A ground-state bootstrap for the cluster chain in a field

Each site n ∈ ℤ has a spin ½, with Pauli matrices Xₙ, Yₙ, Zₙ, and

H = Σₙ [−XₙZₙ₊₁Xₙ₊₂ − 1.5 Zₙ].

Without a trial state, bound ⟨XₙZₙ₊₁Xₙ₊₂⟩ and the energy per site, e, in every translation-invariant ground state.

Bounds are rounded outwards (lower ones down, upper ones up). Widths and percentages come from the printed bounds.

A ground state is stationary and no local operator A can lower its energy, so ⟨[H, A]⟩ = 0 and ⟨A†[H, A]⟩ ≥ 0. Here

[H, Xₙ] = 2i(−1.5Yₙ − Xₙ₋₁YₙXₙ₊₁),
[H, Yₙ] = 2i(1.5Xₙ − Xₙ₋₂Zₙ₋₁Zₙ + Xₙ₋₁XₙXₙ₊₁ − ZₙZₙ₊₁Xₙ₊₂),
[H, Zₙ] = 2i(Xₙ₋₂Zₙ₋₁Yₙ + YₙZₙ₊₁Xₙ₊₂).

A semidefinite program over locally translation-invariant density matrices on four spins gives only ⟨XₙZₙ₊₁Xₙ₊₂⟩ ≥ −1. Each line adds one equation, or the real part of one inequality, rescaled and with its strings translated to the origin. It was picked for its gain and brevity, from up to 12 violated ones tried at that step. Its value at the previous optimum and the program's new bound follow. Any last steps that gained almost nothing are left out.
- A = X₁Z₂ + iY₁Z₂: ⟨3Z₁ + 4X₁Z₂X₃ − 2Z₁X₂Z₃X₄⟩ ≥ 3 (was −4.00), and now ⟨XₙZₙ₊₁Xₙ₊₂⟩ ≥ −0.001.

Starting afresh from e ≤ 1.803:
- A = X₁Y₂ + Y₁X₂ + 2iY₁Y₂: ⟨6Z₁ − 3Z₁Z₂ + 3X₁Z₂X₃ − X₁Z₂X₃Z₄ − Z₁X₂Z₃X₄⟩ ≥ 3 (was −9.66), and now e ≤ 0.184.
- A = X₂ + iY₂ + iZ₁Y₂: ⟨3Z₁ + 6Z₁Z₂ + 14X₁Z₂X₃ + 4Z₁X₂Z₃X₄⟩ ≥ 6 (was −11.02), and now e ≤ −0.410.
- A = 2X₁ + iY₁ + X₁Z₂: ⟨3Z₁ + 3Z₁Z₂ − 2X₁X₃ + 4X₁Z₂X₃⟩ ≥ 3 (was 2.06), and now e ≤ −0.665.
No short condition was found that clearly improves ⟨XₙZₙ₊₁Xₙ₊₂⟩ ≤ 1.

The state may be averaged over complex conjugation and over the Pauli strings that commute with H, which settles many equations. With the remaining ones that fit the window (for single strings A within it), and the inequalities of all A on k adjacent spins, the bounds are as follows. Widths are those of e, relative to the estimate |e| ≈ 1.67192 from the trial state below.

spins | k | equations | ⟨XₙZₙ₊₁Xₙ₊₂⟩ | e | width / |e| | time
3 | 1 | 0 | −0.001 to 1 | −1.803 to −0.591 | 72% | 0.06 s
4 | 2 | 0 | −0.001 to 0.966 | −1.803 to −1.297 | 30% | 0.09 s
5 | 3 | 6 | 0.185 to 0.670 | −1.716 to −1.495 | 13% | 0.4 s
6 | 4 | 30 | 0.189 to 0.613 | −1.716 to −1.568 | 8.9% | 6 s

A matrix-product state of bond dimension 32 has ⟨XₙZₙ₊₁Xₙ₊₂⟩ = 0.3559 and proves e ≤ −1.67192. On six spins:

conditions | ⟨XₙZₙ₊₁Xₙ₊₂⟩
equations only | −0.869 to 0.869
equations, k = 1 | 0.129 to 0.869
equations, k = 2 | 0.132 to 0.741
equations, k = 3 | 0.185 to 0.664
equations, k = 4 | 0.189 to 0.613
e ≤ −1.67192 only | 0.250 to 0.656
equations, k = 4, e ≤ −1.67192 | 0.329 to 0.509

On six spins positivity alone gives e ≥ −1.716, and commutators add nothing to these digits. Without a trial state, the best bounds are 0.189 ≤ ⟨XₙZₙ₊₁Xₙ₊₂⟩ ≤ 0.613 and −1.716 ≤ e ≤ −1.568. They come from the first table's row for six spins. The programs' certificates are not printed.